Quantum Max Cut on a graph with 9 vertices and 12 edges, with weights

On 9 qubits, hᵢⱼ = (1 − SWAPᵢⱼ)/2 projects on a singlet. Bound the top eigenvalue λ of Σ w hᵢⱼ over the 12 edges:
w = 3 on 1–9, 3–4, 6–7
w = 2 on 1–2, 2–3, 3–6, 3–9, 4–5, 5–6, 6–9, 7–8, 8–9

Bounds are rounded outwards (lower ones down, upper ones up). Percentages come from the printed bounds, and the share of λ that the matching achieves is rounded down.

Any state's score bounds λ from below. A maximum cut, {1,3,5,7,8} | {2,4,6,9}, misses 6–9, 7–8, and scores 23/2 as a product state. Singlets on the matching 1–9, 2–3, 4–5, 6–7 leave 1/4 on the other edges, and score 10 + 17/4 = 14.25.

From above, a star of d edges has Σh ≤ (d+1)/2, so the positive parts of 2⟨h⟩ − 1 form a fractional matching. Its dual, yᵢ + yⱼ ≥ w with y = 3/2 on {1,3,4,6,7,9} and 1/2 on {2,5,8}, gives λ ≤ (27 + 10.5)/2 = 18.75.

Squares of Hermitian operators are nonnegative, and expand by h² = h and {hᵢⱼ, hᵢₖ} = (hᵢⱼ + hᵢₖ − hⱼₖ)/2. Images are under the 3 symmetries generated by (1 4 7)(2 5 8)(3 6 9).
  (3 − 2(h₁₂ + h₁₉))² = 9 − 6(h₁₂ + h₁₉) − 2h₂₉, weight 27, 3 images
  (3 − 2(h₁₂ + h₂₃))² = 9 − 6(h₁₂ + h₂₃) − 2h₁₃, weight 9, 3 images
  (4 − 2(h₁₉ + h₈₉) − (h₃₉ + h₆₉))² = 16 − 8(h₁₉ + h₈₉) − 4.5(h₃₉ + h₆₉) − (h₁₃ + h₁₆ + h₃₈ + h₆₈) − 2h₁₈ − 0.5h₃₆, weight 12, 3 images
  (6 − 3(h₁₉ + h₈₉) − 2(h₃₉ + h₆₉))² = 36 − 16.5(h₁₉ + h₈₉) − 12(h₃₉ + h₆₉) − 3(h₁₃ + h₁₆ + h₃₈ + h₆₈) − 4.5h₁₈ − 2h₃₆, weight 4, 3 images
The weighted sum is ≥ 0, with constant 3×27×9 + 3×9×9 + 3×12×16 + 3×4×36 = 1980. Dropping non-edges, each coefficient of −h should reach 108w:
  1–2, 4–5, 7–8: 27×6 + 9×6 = 216
  1–9, 3–4, 6–7: 27×6 + 12×8 + 4×16.5 = 324
  2–3, 5–6, 8–9: 9×6 + 12×8 + 4×16.5 = 216
  3–6, 3–9, 6–9: 12×0.5 + 2×12×4.5 + 4×2 + 2×4×12 = 218
So λ ≤ 1980/108 < 18.3334.

Diagonalization certifies 16.4929 ≤ λ ≤ 16.4930. Measured from the lower end, the stars are 14% off and these squares 11%. At level k of a hierarchy, a semidefinite program finds the best sum of squares of degree-k polynomials in Paulis or swaps:
  Pauli level 1 (12 moments): λ ≤ 23.8350, 45% off
  swap level 1 (138 moments): λ ≤ 17.2366, 4.5% off
  Pauli level 2 (138 moments, 0.1 s): λ ≤ 16.9392, 2.7% off
  swap level 1 plus products of two edges (351 moments, 0.4 s): λ ≤ 16.5194, 0.16% off

Uncertified ⟨h⟩ at swap level 1 (in brackets, one of several top eigenstates, symmetrized), for one edge of each symmetry class: 0.72 (0.65) on 1–2, 0.72 (0.74) on 1–9, 0.65 (0.59) on 2–3, 0.43 (0.40) on 3–6. The relaxation puts 12.316 on the 36 pairs within {1…9}, where a total spin ≥ 1/2 allows (9 − 1)(9 + 3)/8 = 12. That constraint alone gives 17.0299, closing 28% of the gap.

Total spin 9/2 scores 0. For each lower total spin S, the top eigenvalue, and its bound from swap level 1 with ⟨hS²⟩ = S(S+1)⟨h⟩ imposed:
  S = 7/2, irrep [8,1], dimension 9 − 1 = 8: x/2 ≈ 6.436, where x² − 18x + 66 = 0; bound 6.510
  S = 5/2, irrep [7,2], dimension 36 − 9 = 27: 11.170; bound 11.788
  S = 3/2, irrep [6,3], dimension 84 − 36 = 48: 14.979; bound 15.367
  S = 1/2, irrep [5,4], dimension 126 − 84 = 42: 16.493; bound 16.986
Only S = 1/2 has a bound reaching λ.

By the printed squares alone, the matching achieves 14.25/18.3334 ≥ 77.7% of λ. With an integral matching the star formula would read (27 + 10)/2 = 18.5, and the squares prove that too.